Sum-rule bounds on the polarizability of the quartet As atom

As is a free atom. Ĥ is the Coulomb Hamiltonian of 5 electrons in all 13 cc-pVDZ orbitals outside a frozen core of 28 electrons, where Hartree–Fock (ROHF) fills 4s² 4p³. Its rounded integrals define a finite-basis problem, not the continuum one. Energies are in Eh, with totals counted from E(ROHF) = −2234.166 Eh. The spin-averaged Fock levels are 4s −0.685, 4p −0.149, 5s 0.458, 5p 0.570 and 4d 0.667. Percentages are uncertified weights of vectors in excitations i → a of the ROHF determinant (only the largest are listed).

ψ is the lowest of 1052 ⁴Au states (in D₂h). An excited state n, at ω above it, has strength s = |⟨n|Z|ψ⟩|², where Z sums the electrons' coordinates. Bound α_zz = 2Σs/ω in atomic units, from the sums m_k = Σsωᵏ, which are expectation values in ψ, and a sharp floor under ω. Bounds are rounded outwards. Widths are taken from the printed bounds; other table entries, intermediate steps and diagnostics use unrounded values.

Z takes ψ into 1018 excited ⁴B₁g states, as 54% 4p → 4d, 24% 4s → 4p and 17% 4p → 5s. The lowest (90% 4s → 4p) has ω ≥ Δ = 0.300. Both ψ and Δ come from an untimed diagonalization, and are then verified. The sums are m₀ = 4.47240, m₁ = 2.94912, m₂ = 2.05443 and m₃ = 1.49005. Putting every ω at Δ gives Unsöld's α_zz ≤ 2m₀/Δ = 8.9448/0.300 ≈ 29.9. The mean is a₁ = m₁/m₀ = 0.65940, so by convexity α_zz ≥ 8.9448/0.65940 ≈ 13.5. With the variance b₁² = m₂/m₀ − a₁² ≈ 0.02455, the worst case is a 2×2 matrix with elements a₁, b₁ and a* that has one level at Δ. That needs a* = 0.300 + 0.02455/(0.65940 − 0.300) ≈ 0.3683, so α_zz ≤ 8.9448/(0.65940 − 0.02455/0.3683) ≈ 15.1. From m₃ the true element is a₂ ≈ 0.5735, and 8.9448/(0.65940 − 0.02455/0.5735) ≈ 14.50 is a lower bound again. In general the sums through m_2k fix k Lanczos steps, and α_zz = 2m₀/(a₁ − b₁²/(a₂ − b₂²/…)). As the derivatives of 1/ω alternate in sign, this is too low when cut off after a_k (Gauss), and too high when closed by the a* that puts a pole at Δ (Radau):
k | a_k | b_k | a* | α_zz ≥ | ≤ | width/middle
1 | 0.6594 | 0.1567 | 0.3683 | 13.5 | 15.1 | 11%
2 | 0.5735 | 0.3447 | 0.8790 | 14.50 | 14.83 | 2.3%
3 | 1.374 | 0.5377 | 0.8837 | 14.687 | 14.760 | 0.50%
4 | 1.581 | 0.8871 | 1.428 | 14.721 | 14.746 | 0.17%
5 | 1.970 | 0.8070 | 1.502 | 14.7363 | 14.7431 | 0.046%
6 | 2.117 | 0.9169 | 1.668 | 14.7405 | 14.7424 | 0.013%

The 6 steps take 5 ms. At k = 2, Gauss puts the rounded strengths 1.645 at 0.454 and 2.827 at 0.779, and Radau 0.550 at 0.300, 3.758 at 0.692 and 0.164 at 1.120. The uncertified spectrum's main lines are 0.393 at 0.300 (90% 4s → 4p), 0.682 at 0.477 (92% 4p → 5s) and 3.04 at 0.719 (76% 4p → 4d). Radau's pole at Δ gives 25% of its bound, and the real level 18% of α_zz. The upper side has 26% of the unrounded slack. The oscillator strengths sum to 2m₁ = 5.90, against 5 active electrons, and Kirkwood's continuum formula 4m₀²/5 = 16.00 is no lower bound here: it exceeds the upper one.

At a frequency ν < 0.300, 2/ω becomes 1/(ω − ν) + 1/(ω + ν). At k = 6, the ν² coefficient of α_zz lies in [58.77, 59.08], and α_zz(ν) in:
ν | k = 1 | k = 2 | k = 6
0.09 | [13.8, 15.8] | [14.90, 15.38] | [15.2449, 15.2502]
0.18 | [14.6, 18.5] | [16.2, 17.7] | [17.245, 17.293]
0.27 | [16.2, 37.1] | [19.4, 32.5] | [26.4, 28.8]